4 particles with the Gaussian core exp(−4r²) in a periodic 3D cell

4 identical classical particles lie in a periodic cell of volume 4, which is a cube. They and their images interact by v(r) = exp(−4r²). Enclose e₀, the least value of the energy per particle e.

Bounds, including the one on the difference from the infinite crystal, are rounded outwards (lower ones down, upper ones up). Gaps come from the printed bounds.

The edges are 1.587, 1.587, 1.587, and the wave exp(2πik·x) with indices (n₁ n₂ n₃) has k² = q/2.52, where q = n₁² + n₂² + n₃². Take Ewald's split v = s + w with s = v and w = 0, as this Gaussian is narrow, and let a hat denote the Fourier transform. Then e = b + ½ Σ s(r) + ½ Σ m ŵ(k). The first sum is over a particle's partners and images, averaged over particles, and the second over k ≠ 0, with m = |Σ exp(2πik·x)|²/16. The constant is b = [ŵ(0) − w(0)]/2 = 0. Both sums are nonnegative, and a particle's own images give 0.000126, so e₀ ≥ 0.0001.

A Bravais lattice fits if its reciprocal basis has integer indices with determinant ±4. The best found are:
basis | q | first three r (partners) | ½ Σ s | e, at most
(1 1 1) (1 −1 1) (1 1 −1) | 3, 3, 3 | 1.122 (12), 1.587 (6), 1.944 (24) | 0.038983836 | 0.038983836
(1 0 1) (1 −1 −1) (1 1 −1) | 2, 3, 3 | 0.972 (4), 1.122 (4), 1.485 (8) | 0.05933 | 0.0594
(1 −1 0) (1 1 0) (1 0 2) | 2, 2, 5 | 0.794 (2), 1.191 (8), 1.587 (6) | 0.0945 | 0.0945
(1 0 1) (1 0 −1) (0 2 0) | 2, 2, 4 | 0.794 (2), 1.122 (4), 1.375 (8) | 0.09565 | 0.0957
None of 304 numerical descents beats the first.

Following Delsarte and Yudin, move a function g(x) = Σ g_k cos(2πk·x)/4 from the first sum to the second. Both stay nonnegative if g lies below s summed over images and g_k ≥ −ŵ(k), and the bound rises by [g₀ − g(0)]/2. Linear programs find g, and Taylor bounds on boxes prove the inequality. Gaps are relative to the 0.0390 between b and the upper bound. The relaxed (dual) optimum can give an unused wave an impossible m ≤ −0.002, and the first with k² < 5.5 is named.
q up to | waves | lower bound | gap | violated | seconds
1 | 6 | 0.038983823 | 3.3×10⁻⁵% | – | 0.06 (second of two passes)
So 0.038983823 ≤ e₀ ≤ 0.038983836. The smallest gaps also reflect the solver's tolerance, which tightens from row to row.

The waves of the best certificate, with m averaged over those related by symmetry (uncertified; 0 means zero within the solvers' tolerance):
indices | number | q | k | g_k | m, relaxed | m, trial
(1 0 0) | 6 | 1 | 0.630 | 0.0412 | 0 | 0

The infinite fcc crystal has e = 0.038983836. The trial matches that, and nothing in this cell is more than 1.3×10⁻⁸ lower.